Forces and potentials from energy bounds for ¹A₁′, ³E′ and ¹E′ in C₃¹⁶⁺ (equilateral triangle, R = 0.5 bohr)

Two electrons move in the continuum around fixed nuclei: C(1), C(2) and C(3) form an equilateral triangle of side R, where R = 0.5. In atomic units Ĥ = h₁ + h₂ + 1/r₁₂, with h = −∇²/2 − 6/r_C(1) − 6/r_C(2) − 6/r_C(3). Energies omit the nuclear repulsion, 3·36/0.5 = 216. The point group is D3h, with C(1) at (0.29, 0, 0), C(2) at (−0.14, 0.25, 0) and C(3) at (−0.14, −0.25, 0). In each of the sectors ¹A₁′ (totally symmetric), ³E′ (transforming like x) and ¹E′, the levels are E₀ ≤ E₁ ≤ …, with each multiplet counted once. What does an enclosure of E₀ prove about the exact state?

Bounds are rounded outwards (lower ones and ρ down, upper ones up), and the factor 2λ + 2c − s is rounded up. Relative widths come from the printed numbers.

Certified lower bounds on the levels of h include −47.676 (1a₁′), −36.981 (1e′), −20.321 (2a₁′), −19.332 (2e′) and −15.581 (3e′). Their sums bound the levels of Ĥ, as the repulsion is positive. Bazley's projection, 1/r₁₂ ≥ (Q r₁₂ Q)⁻¹ with Q spanned by the pairs of 21 orbitals, restores part of it:

sector | some low configurations without repulsion | Bazley's E₀ ≥ | Bazley's E₁ ≥
¹A₁′ | (1a₁′)² −95.352, (1e′)² −73.962, 1a₁′ 2a₁′ −67.997 | −92.484 | −70.972
³E′ | 1a₁′ 1e′ −84.657, 1a₁′ 2e′ −67.008, 1a₁′ 3e′ −63.257 | −82.657 | −65.316
¹E′ | 1a₁′ 1e′ −84.657, (1e′)² −73.962, 1a₁′ 2e′ −67.008 | −81.524 | −71.506

A normalized ψ of K correlated Gaussians has λ = ⟨Ĥ⟩ and r = (Ĥ − λ)ψ. Even with half its kinetic energy, h is certified to stay above −66. So with T the electrons' kinetic energy and any s > 0, Ĥ + c ≥ (T + s)/2 for c = 132 + s/2. Given ρ ≤ E₁ and μ ≥ ⟨r|(Ĥ + c)⁻¹|r⟩, the weighted Temple inequality bounds λ − E₀ by ε = μ(ρ + c)/(ρ − λ). Where Bazley's bound on E₀ is closer, ε is the distance to that. The part χ of ψ orthogonal to the exact state lies above ρ and has ⟨χ|Ĥ − E₀|χ⟩ ≤ ε, so ‖χ‖² ≤ b = ε/(ρ − λ) and ⟨χ|T|χ⟩ ≤ τ = 2ε + (2λ + 2c − s)b. By hydrogen's inequality ⟨χ|1/r|χ⟩ ≤ ‖χ‖‖∇χ‖, its 1/r₁₂ is at most √(bτ), and its Σ1/r over both electrons twice that. For an operator A ≥ 0, √⟨A⟩ obeys the triangle inequality, so the exact mean lies between the two values (√⟨ψ|A|ψ⟩ ± √⟨χ|A|χ⟩)², once the larger is divided by 1 − b. Each step is rounded outwards, with μ covering the rounding of λ, and each ± has one more unit in its last digit for the rounding of the root before it. Each Σ1/r is averaged over equivalent centres.

¹A₁′ has ρ = −70.98, s = 20 and c = 142. Some smaller bases give:

K | λ | μ | ε | b | τ | √(T in ψ) ± √τ | exact T
16 | −92.3214 | 0.0158 | 0.0526 | 0.00247 | 0.302 | 5.666 ± 0.551 | [26, 39]
32 | −92.32667 | 0.00155 | 0.00516 | 0.000242 | 0.0296 | 5.667 ± 0.174 | [30.1, 34.2]
64 | −92.327151 | 0.000135 | 0.000450 | 2.11×10⁻⁵ | 0.00258 | 5.6671 ± 0.0509 | [31.5, 32.7]

At K = 128 (53 s), λ = −92.3271939 and μ = 1.43×10⁻⁵. Rounding up, ε = 0.0000476, b = 0.0000476/21.3471939 = 2.23×10⁻⁶, τ = 2·0.0000476 + 79.35·2.23×10⁻⁶ = 0.000273 and √(bτ) = 2.47×10⁻⁵.

A | mean in ψ | its root ± √(bound in χ) | exact mean | relative width
T | 32.11646 | 5.6671 ± 0.0167 | [31.92, 32.31] | 1.2%
1/r₁₂ | 2.929482 | 1.71157 ± 0.00498 | [2.912, 2.947] | 1.2%
Σ1/r_C(1) | 7.076285 | 2.66013 ± 0.00704 | [7.038, 7.114] | 1.1%

³E′ has ρ = −65.32, s = 20 and c = 142. Some smaller bases give:

K | λ | μ | ε | b | τ | √(T in ψ) ± √τ | exact T
16 | −82.607 | 0.0377 | 0.050 | 0.00290 | 0.387 | 6.585 ± 0.624 | [35, 53]
32 | −82.6203 | 0.00520 | 0.0231 | 0.00134 | 0.179 | 6.585 ± 0.425 | [37, 50]
64 | −82.62213 | 0.000566 | 0.00251 | 0.000146 | 0.0195 | 6.585 ± 0.141 | [41.5, 45.3]

At K = 128 (49 s), λ = −82.622319 and μ = 5.70×10⁻⁵. Rounding up, ε = 0.000253, b = 0.000253/17.302319 = 1.47×10⁻⁵, τ = 2·0.000253 + 98.76·1.47×10⁻⁵ = 0.00196 and √(bτ) = 0.000170.

A | mean in ψ | its root ± √(bound in χ) | exact mean | relative width
T | 43.36370 | 6.5851 ± 0.0444 | [42.7, 44.0] | 3.0%
1/r₁₂ | 2.01493 | 1.4195 ± 0.0132 | [1.977, 2.053] | 3.8%
Σ1/r_C(1) | 7.11116 | 2.6667 ± 0.0186 | [7.01, 7.22] | 3.0%

¹E′ has ρ = −71.51, s = 20 and c = 142. Some smaller bases give:

K | λ | μ | ε | b | τ | √(T in ψ) ± √τ | exact T
16 | −81.214 | 0.0808 | 0.310 | 0.0320 | 3.88 | 6.50 ± 1.98 | [20, 75]
32 | −81.2467 | 0.0110 | 0.0797 | 0.00819 | 0.991 | 6.506 ± 0.997 | [30, 57]
64 | −81.25052 | 0.000971 | 0.00703 | 0.000722 | 0.0874 | 6.506 ± 0.297 | [38.5, 46.4]

At K = 128 (44 s), λ = −81.250867 and μ = 0.000101. Rounding up, ε = 0.000731, b = 0.000731/9.740867 = 7.51×10⁻⁵, τ = 2·0.000731 + 101.50·7.51×10⁻⁵ = 0.00909 and √(bτ) = 0.000827.

A | mean in ψ | its root ± √(bound in χ) | exact mean | relative width
T | 42.32995 | 6.5061 ± 0.0955 | [41.0, 43.6] | 6.1%
1/r₁₂ | 3.23908 | 1.7997 ± 0.0289 | [3.13, 3.35] | 6.8%
Σ1/r_C(1) | 7.04555 | 2.6543 ± 0.0408 | [6.83, 7.27] | 6.2%

The total energy E is E₀ ∈ [λ − ε, λ] plus the centres' own 216. The virial theorem gives the force on a uniform stretch, −R dE/dR = E + ⟨T⟩:

state | E | E + ⟨T⟩ | dE/dR | the frame tends to
¹A₁′ | [123.6727, 123.6729] | [155.5927, 155.9829] | [−311.97, −311.18] | expand
³E′ | [133.3774, 133.3777] | [176.0774, 177.3777] | [−354.8, −352.1] | expand
¹E′ | [134.7484, 134.7492] | [175.7484, 178.3492] | [−356.7, −351.4] | expand

The exact means are ordered (with overlapping ones in braces) as follows.
T: ¹A₁′ < {¹E′, ³E′}
1/r₁₂: ³E′ < ¹A₁′ < ¹E′
Σ1/r_C(1): {¹E′, ³E′, ¹A₁′}